Bounds on the magnetization curve of the spin-1/2 Heisenberg antiferromagnet on a bond-depleted dice lattice, J = (1, 1/2, 1)

Spins 1/2 sit on an infinite dice lattice with 1/6 of its bonds removed. Its 2D cell has six sites (A, B, C1, C2, D1, D2), and D1(1,0) is D1 shifted by (1,0) cells. Each cell's ten bonds form three symmetry classes:
class 1, J₁ = 1: A–D1, A–D1(1,0), A–D2, A–D2(1,0) (making one-dimensional strands)
class 2, J₂ = 1/2: B–C1, B–C1(1,0), B–C2, B–C2(1,0) (making one-dimensional strands)
class 3, J₃ = 1: A–C1, A–C2(0,−1) (making three-site paths)
H = Σ J Sᵢ·Sⱼ − h Σ Sᶻᵢ counts each bond once, with ħ = 1. Bound the ground-state energy per site e at every h ≥ 0, and the field h* at which all spins become polarized.

Decimal bounds and ranges are rounded outwards (lower ends down, upper ends up). Gaps and the trial energy's size come from the rounded bounds.

Let c₁, c₂, c₃ be the mean of ⟨S·S⟩ over each class, and m that of ⟨Sᶻ⟩, which by site letter is m = (1/6)m(A) + (1/6)m(B) + (1/3)m(C) + (1/3)m(D). Then e = (2/3)c₁ + (1/3)c₂ + (1/3)c₃ − hm. A piece with total spin T has Tᶻ ≤ T, so any rising line under its levels, plotted against T, is an operator inequality in Tᶻ. Averaged over the piece's symmetry copies, it holds for these means in any state. S₁, S₂, … are a piece's spins as listed, and a sum of spins shares its letter with its quantum number.

The bond A–D1 has levels −3/4, 1/4 at T = 0, 1, so c₁ ≥ max[−3/4, m(A) + m(D) − 3/4].
The bond B–C1 likewise gives c₂ ≥ max[−3/4, m(B) + m(C) − 3/4].
The bond A–C1 likewise gives c₃ ≥ max[−3/4, m(A) + m(C) − 3/4].
(a) On the six-arm star {A, C1, D1, D2, C2(0,−1), D1(1,0), D2(1,0)}, K = S₂+…+S₇ and T = S₁+K give S₁·K = (1/2)T(T+1) − (1/2)K(K+1) − 3/8. Its lowest level for each T is −1, −3/2, −2, 3/2 at T = 1/2, 3/2, 5/2, 7/2, and Tᶻ averages to m(A) + 2m(C) + 4m(D). So
  4c₁ + 2c₃ ≥ max[−2, (7/2)m(A) + 7m(C) + 14m(D) − 43/4].
(b) On the four-arm star {B, C1, C2, C1(1,0), C2(1,0)}, K = S₂+S₃+S₄+S₅ and T = S₁+K give S₁·K = (1/2)T(T+1) − (1/2)K(K+1) − 3/8. Its lowest level for each T is −1, −3/2, 1 at T = 1/2, 3/2, 5/2, and Tᶻ averages to m(B) + 4m(C). So
  4c₂ ≥ max[−3/2, (5/2)m(B) + 10m(C) − 21/4].
(c) The four-arm star {A, C1, D1, D2, C2(0,−1)} has the levels of (b), and Tᶻ averages to m(A) + 2m(C) + 2m(D). So
  2c₁ + 2c₃ ≥ max[−3/2, (5/2)m(A) + 5m(C) + 5m(D) − 21/4].

Minimizing e under these, with c₁ ≤ 1/4, c₂ ≤ 1/4, c₃ ≤ 1/4, |m(A)| ≤ 1/2, |m(B)| ≤ 1/2, |m(C)| ≤ 1/2 and |m(D)| ≤ 1/2, gives a broken line:
h | optimal c₁, c₂, c₃ | optimal m(A), m(B), m(C), m(D) | e ≥
0 to 2 | −1/4, −3/8, −1/2 | 0, 1/8, 1/4, 1/2 | −11/24 − (13/48)h
2 to 11/4 | −1/4, 0, −1/2 | 0, 1/2, 1/4, 1/2 | −1/3 − (1/3)h
11/4 to 77/18 | −21/44, 1/4, −1/22 | −3/22, 1/2, 1/2, 9/22 | −1/4 − (4/11)h
above 77/18 | 1/4, 1/4, 1/4 | 1/2, 1/2, 1/2, 1/2 | 1/3 − (1/2)h
As e is concave in h, and its slope is at least −1/2, only the corners need proof, each by a positive combination of the inequalities:
  h = 0: e = (1/3)(2c₁ + c₃) + (1/3)c₂ ≥ −1/3 − 1/8 = −11/24
  h = 2: e = (2/15)(c₁ − m(A) − m(D)) + (1/3)(c₂ − m(B) − m(C)) + (1/15)(c₃ − m(A) − m(C)) + (4/21)(2c₁ + c₃) + (2/105)(8c₁ + 4c₃ − 7m(A) − 14m(C) − 28m(D)) ≥ −1/10 − 1/4 − 1/20 − 4/21 − 43/105 = −1
  h = 11/4: e = (1/8)(−m(B)) + (1/6)(c₁ − m(A) − m(D)) + (1/3)(c₂ − m(B) − m(C)) + (5/42)(2c₁ + c₃) + (1/84)(8c₁ + 4c₃ − 7m(A) − 14m(C) − 28m(D)) + (1/24)(4c₁ + 4c₃ − 5m(A) − 10m(C) − 10m(D)) ≥ −1/16 − 1/8 − 1/4 − 5/42 − 43/168 − 7/16 = −5/4
  h = 77/18: e = (41/108)(−m(B)) + (5/27)(−m(C)) + (7/27)(c₁ − m(A) − m(D)) + (1/3)(c₂ − m(B) − m(C)) + (1/54)(8c₁ + 4c₃ − 7m(A) − 14m(C) − 28m(D)) + (7/108)(4c₁ + 4c₃ − 5m(A) − 10m(C) − 10m(D)) ≥ −41/216 − 5/54 − 7/36 − 1/4 − 43/108 − 49/72 = −65/36

Trial states give upper bounds. In the cone state the spins have azimuth 0° at A, 0° at B, 180° at C1, 180° at C2, 180° at D1, 180° at D2 in every cell, and one polar angle θ. So e ≤ −(1/3) sin²θ + (1/3) cos²θ − (1/2)h cos θ, which is least at cos θ = (3/8)h, up to 1.
State 1 has A and B down and the rest up: c₁ = −1/4, c₂ = −1/4, c₃ = −1/4 and m = 1/6, so e ≤ −1/3 − (1/6)h.
State 2 has A down and the rest up: c₁ = −1/4, c₂ = 1/4, c₃ = −1/4 and m = 1/3, so e ≤ −1/6 − (1/3)h.
State 3 has all spins up: c₁ = 1/4, c₂ = 1/4, c₃ = 1/4 and m = 1/2, so e ≤ 1/3 − (1/2)h.

The pieces are added one at a time below. Gaps are relative to 0.333, the size of the trial energy at h = 0. The last column is what the inequalities allow once e is at most the trial energy, before that is rounded.
h | e ≥ from bonds | with (a) | with (b) | with (c) | e ≤ | gap | m over its saturated value
0 | −1.000 | −0.584 | −0.459 | −0.459 | −0.333 (state 1) | 38% | ≤ 0.67
1 | −1.167 | −0.792 | −0.730 | −0.730 | −0.500 (state 2) | 69% | 0.08 to 0.80
2 | −1.334 | −1.000 | −1.000 | −1.000 | −0.833 (state 2) | 50% | 0.37 to 0.86
3 | −1.667 | −1.375 | −1.375 | −1.341 | −1.166 (state 3) | 53% | 0.47 to 1.00
4 | −2.000 | −1.750 | −1.750 | −1.705 | −1.666 (state 3) | 12% | 0.66 to 1.00

Above h = 77/18 the lower bound equals the polarized state's energy, so h* ≤ 77/18. The cone is lower than that state up to h = 8/3. Small tilts εu, with u = 6, 0, −1, −1, −2, −2 on A, B, C1, C2, D1, D2, do better. As Σ(uᵢ − uⱼ)² is 256, 4 and 98 by class, they change a cell's energy by ε²/2 times hΣSᵢuᵢ² − ΣJSᵢSⱼ(uᵢ − uⱼ)² = 23h − 89, which is negative for h < 89/23. So 3.869 ≤ h* ≤ 4.278.